The anatomy of a DQG certificate for H₂CCHCHPH with C2–C3 at 2.9 Å, (10e, 10o)

The model geometry is planar Cs, with these bond lengths in Å: C1–C2 1.33; C2–C3 1.43; C3–P 1.68; C1–H1 1.08; C1–H2 1.08; C2–H3 1.08; C3–H4 1.08; P–H5 1.41. Angles: C3–C2–C1 124°, P–C3–C2 127°, H3–C2–C1 120°, H1–C1–C2 122°, H2–C1–C2 121°, H4–C3–C2 116°, H5–P–C3 97°. Dihedrals: P–C3–C2–C1 180°, C3–C2–C1–H1 180°, H5–P–C3–C2 0°. From there C2–C3 is set to 2.9 Å, the pieces moving rigidly. H is the Coulomb Hamiltonian of 10 electrons in the 10 natural orbitals of a ¹A′ CASSCF/6-31G solution, with 14 inner orbitals (13 a′, 1 a″) kept full. This finite model is defined by its integrals in double precision, and its lower bounds say nothing about the continuum.

Orbitals (Cs labels; main atomic weights):
1 (a′): σ(C1–C2, C1–H2); C1 2s 25%, C1 2p 24%, C2 2p 24%
2 (a′): σ(C1–C2, C1–H2); C1 2p 53%, H2 1s 31%
3 (a″): π(C1–C2); C1 2p 51%, C2 2p 49%
4 (a″): π(C3–P); P 3p 53%, C3 2p 47%
5 (a′): σ(C2–C3); C3 2p 39%, C2 2p 37%
6 (a′): σ*(C2–C3); C2 2p 38%, C3 2p 36%
7 (a″): π*(C3–P); C3 2p 53%, P 3p 47%
8 (a″): π*(C1–C2); C2 2p 51%, C1 2p 49%
9 (a′): σ*(C1–H2); H2 1s 41%, C1 2s 31%
10 (a′): σ*(C1–C2); C1 2p 41%, C2 2p 23%, C2 2s 16%

The determinant Φ with occupations |2222200000⟩ lies at −456.8394 hartree. E is H's lowest singlet eigenvalue, in millihartree (mEh) from there, and −E will be called the correlation energy. Which spin and symmetry blocks of the D, Q and G conditions carry the lower bound, and which squares hold its slack?

Energy bounds are rounded outwards (lower ones down, upper ones up). The gaps and percentages that follow come from the printed numbers, except the channels' shares in Φ and Ψ, which are rounded to add up to 100%.

⟨H⟩ is linear in the one- and two-electron density matrices (the moments), so its minimum under conditions that every state obeys is a lower bound, here certified in interval arithmetic. The minimizing moments are called the optimum. With annihilators a, occupations n = a†a and their total N, ⟨B†B⟩ ≥ 0 for any linear combination B of monomials aa (D), a†a† (Q) or a†a (G). The moments are spin-invariant, and obey the sum rules ⟨X(N − 10)⟩ = ⟨XS_z⟩ = 0 for X = 1 or a†a. So the 10 electrons form 15 singlet and 30 triplet pairs, as do the 10 holes. The singlet operators are P(p,q) = (a_p↑a_q↓ + a_q↑a_p↓)/√2, P(p,p) = a_p↑a_p↓ and C(p,q) = (a†_p↑a_q↑ + a†_p↓a_q↓)/√2, and the triplets are represented by R(p,q) = a_p↑a_q↑ and M(p,q) = a†_p↑a_q↓. Each condition thus splits into a singlet and a triplet channel, which are matrices with a row for each operator.

Full CI (9,772 ¹A′ functions) gives a state Ψ with the leading weights |2222200000⟩ 0.658, |2222020000⟩ 0.182, |2220202000⟩ 0.049, |2202200200⟩ 0.024, |2221111000⟩ 0.023, |2220022000⟩ 0.015 and occupations 1.983, 1.978, 1.906, 1.836, 1.541, 0.460, 0.165, 0.094, 0.020, 0.017. Ψ proves E ≤ −224.25 and is numerically exact, so a lower bound's gap to that is its own slack. DQG gives E ≥ −243.86 in 2.4 s, a gap of 19.61 mEh, or 8.7% of the correlation energy.

The multipliers found write H − L = Σ w B†B, with L the bound and w ≥ 0 in mEh, up to the sum rules and the spin average. So in Φ the squares add up to −L = 243.86 mEh. These are the largest, with the leading terms of each normalized B (all such details are uncertified).
block | terms of B that annihilate Φ | its other terms | w | ⟨B†B⟩ in Φ | product
G singlet A′ | 0.40 C(1,10) + 0.33 C(2,9) − 0.31 C(5,6) + … | −0.27 C(4,4) − 0.20 C(6,5) + 0.17 C(3,3) + 0.14 C(1,1) − 0.11 C(8,3) + … | 1150 | 0.055 | 63.3
G singlet A′ | 0.35 C(2,10) − 0.34 C(7,7) + 0.32 C(1,9) + … | −0.32 C(4,4) + 0.23 C(1,1) + 0.22 C(2,2) − 0.22 C(5,5) + 0.11 C(8,3) + … | 1573 | 0.023 | 36.2
G singlet A′ | 0.67 C(4,7) − 0.38 C(3,8) − 0.29 C(5,6) + … | −0.21 C(6,5) + 0.20 C(7,4) + 0.14 C(4,4) − 0.13 C(1,1) − 0.06 C(5,5) + … | 278 | 0.088 | 24.5
G singlet A′ | 0.44 C(2,10) + 0.42 C(2,9) + 0.41 C(1,9) + … | −0.24 C(2,2) + 0.18 C(4,4) + 0.09 C(5,5) + 0.06 C(6,5) + 0.05 C(8,3) + … | 928 | 0.014 | 13.0
That is 56% of the sum.

In Ψ they add up to the gap, and the bound would be exact if every B annihilated Ψ. These are the largest there.
block | terms of B that annihilate Φ | its other terms | w | ⟨B†B⟩ in Ψ | product
G singlet A′ | 0.40 C(1,10) + 0.33 C(2,9) − 0.31 C(5,6) + … | −0.27 C(4,4) − 0.20 C(6,5) + 0.17 C(3,3) + 0.14 C(1,1) − 0.11 C(8,3) + … | 1150 | 0.0010 | 1.15
D triplet A′ | 0.67 R(2,10) + 0.50 R(1,9) − 0.36 R(1,10) + … | none above 0.01 | 990 | 0.0010 | 0.990
G singlet A′ | 0.35 C(2,10) − 0.34 C(7,7) + 0.32 C(1,9) + … | −0.32 C(4,4) + 0.23 C(1,1) + 0.22 C(2,2) − 0.22 C(5,5) + 0.11 C(8,3) + … | 1573 | 0.00060 | 0.944
G singlet A″ | 0.62 C(1,3) + 0.34 C(3,10) − 0.27 C(10,8) + … | −0.05 C(6,3) − 0.04 C(8,5) + 0.01 C(10,3) − 0.01 C(6,4) + 0.01 C(7,5) + … | 276 | 0.0029 | 0.800
That is 20% of the sum.

Each channel's share of those two sums, over all its squares before rounding, and the bound without it:
channel | rows | in Φ | in Ψ | E ≥ without it | factor on the gap
D singlet | 55 | 8% | 9% | −250.0 | ×1.31
D triplet | 45 | < 1% | 9% | −245.8 | ×1.10
Q singlet | 55 | 13% | 8% | −250.2 | ×1.32
Q triplet | 45 | < 1% | 2% | −244.01 | ×1.01
G singlet | 100 | 64% | 52% | −2062 | ×93.7
G triplet | 100 | 15% | 20% | −260.8 | ×1.86

Without the G singlet, the optimum violates G, for example on orbitals 3 [π(C1–C2)], 5 [σ(C2–C3)] and 8 [π*(C1–C2)]. Take B₁ = a†₈↑a₅↑ and B₂ = a†₃↑a₅↑.
rounded mean of | Ψ | optimum
B₁†B₁ = n₅↑(1−n₈↑) = n₅↑ − n₅↑n₈↑ | 0.737 | 0.238
B₂†B₂ = (1−n₃↑)n₅↑ = n₅↑ − n₃↑n₅↑ | 0.037 | 0.112
B₁†B₂ = −n₅↑a†₃↑a₈↑ | 0.002 | −0.306
In the last column the cross term's size exceeds the Cauchy–Schwarz limit √(0.238×0.112) = 0.163. For B = B₁ + B₂, ⟨B†B⟩ = 0.238 + 0.112 − 2×0.306 = −0.262, against 0.778 in Ψ.

Without the G triplet, the optimum violates G, for example on orbitals 4 [π(C3–P)] and 5 [σ(C2–C3)]. Take B₁ = a†₅↑a₅↓ and B₂ = a†₄↑a₄↓.
rounded mean of | Ψ | optimum
B₁†B₁ = (1−n₅↑)n₅↓ = n₅↓ − n₅↑n₅↓ | 0.019 | 0.003
B₂†B₂ = (1−n₄↑)n₄↓ = n₄↓ − n₄↑n₄↓ | 0.012 | 0.002
B₁†B₂ = a†₅↓a₅↑a†₄↑a₄↓ = a†₄↑a†₅↓a₅↑a₄↓ | −0.011 | −0.021
In the last column the cross term's size exceeds the Cauchy–Schwarz limit √(0.003×0.002) = 0.002. For B = B₁ + B₂, ⟨B†B⟩ = 0.003 + 0.002 − 2×0.021 = −0.037, against 0.009 in Ψ.

Without the Q singlet, the optimum violates Q, for example on orbitals 2 [σ(C1–C2, C1–H2)], 5 [σ(C2–C3)] and 6 [σ*(C2–C3)]. Take B₁ = a†₂↑a†₂↓ and B₂ = a†₅↑a†₆↓.
rounded mean of | Ψ | optimum
B₁†B₁ = (1−n₂↑)(1−n₂↓) = 1 − n₂↑ − n₂↓ + n₂↑n₂↓ | 0.006 | 0.007
B₂†B₂ = (1−n₅↑)(1−n₆↓) = 1 − n₅↑ − n₆↓ + n₅↑n₆↓ | 0.007 | −0.001
B₁†B₂ = a₂↓a₂↑a†₅↑a†₆↓ = a†₅↑a†₆↓a₂↓a₂↑ | 0.000 | 0.020
The last column's −0.001 for B₂ is already impossible, and the cross term makes it worse. For B = B₁ − B₂, ⟨B†B⟩ = 0.007 − 0.001 − 2×0.020 = −0.034, against 0.013 in Ψ.

Without the D singlet, the optimum violates D, for example on orbitals 5 [σ(C2–C3)], 6 [σ*(C2–C3)] and 10 [σ*(C1–C2)]. Take B₁ = a₅↓a₅↑, B₂ = a₆↓a₆↑ and B₃ = a₁₀↓a₁₀↑.
rounded mean of | Ψ | optimum
B₁†B₁ = n₅↑n₅↓ | 0.752 | 0.771
B₂†B₂ = n₆↑n₆↓ | 0.211 | 0.204
B₃†B₃ = n₁₀↑n₁₀↓ | 0.003 | 0.001
B₁†B₂ = a†₅↑a†₅↓a₆↓a₆↑ | −0.397 | −0.403
B₁†B₃ = a†₅↑a†₅↓a₁₀↓a₁₀↑ | −0.001 | −0.026
B₂†B₃ = a†₆↑a†₆↓a₁₀↓a₁₀↑ | 0.001 | −0.011
For B = B₁ + 2B₂ + 2B₃, the last column gives ⟨B†B⟩ = 0.771 + 4×0.204 + 4×0.001 − 4×0.403 − 4×0.026 − 8×0.011 = −0.213, against 0.024 in Ψ.

Without the D triplet, the optimum violates D, for example on orbitals 1 [σ(C1–C2, C1–H2)], 3 [π(C1–C2)], 8 [π*(C1–C2)] and 9 [σ*(C1–H2)]. Take B₁ = a₉↑a₁↑ and B₂ = a₈↑a₃↑.
rounded mean of | Ψ | optimum
B₁†B₁ = n₁↑n₉↑ | 0.0058 | 0.0043
B₂†B₂ = n₃↑n₈↑ | 0.0052 | 0.0002
B₁†B₂ = a†₁↑a†₉↑a₈↑a₃↑ | −0.0006 | −0.0024
In the last column the cross term's size exceeds the Cauchy–Schwarz limit √(0.0043×0.0002) = 0.0009. For B = B₁ + 2B₂, ⟨B†B⟩ = 0.0043 + 4×0.0002 − 4×0.0024 = −0.0045, against 0.0242 in Ψ.

Dropping a single symmetry block of G gives these lower bounds, and factors on the gap.
symmetry | rows | singlet | triplet
A′ | 52 | −2036 (×92.4) | −260.7 (×1.86)
A″ | 48 | −252.9 (×1.46) | −244.07 (×1.01)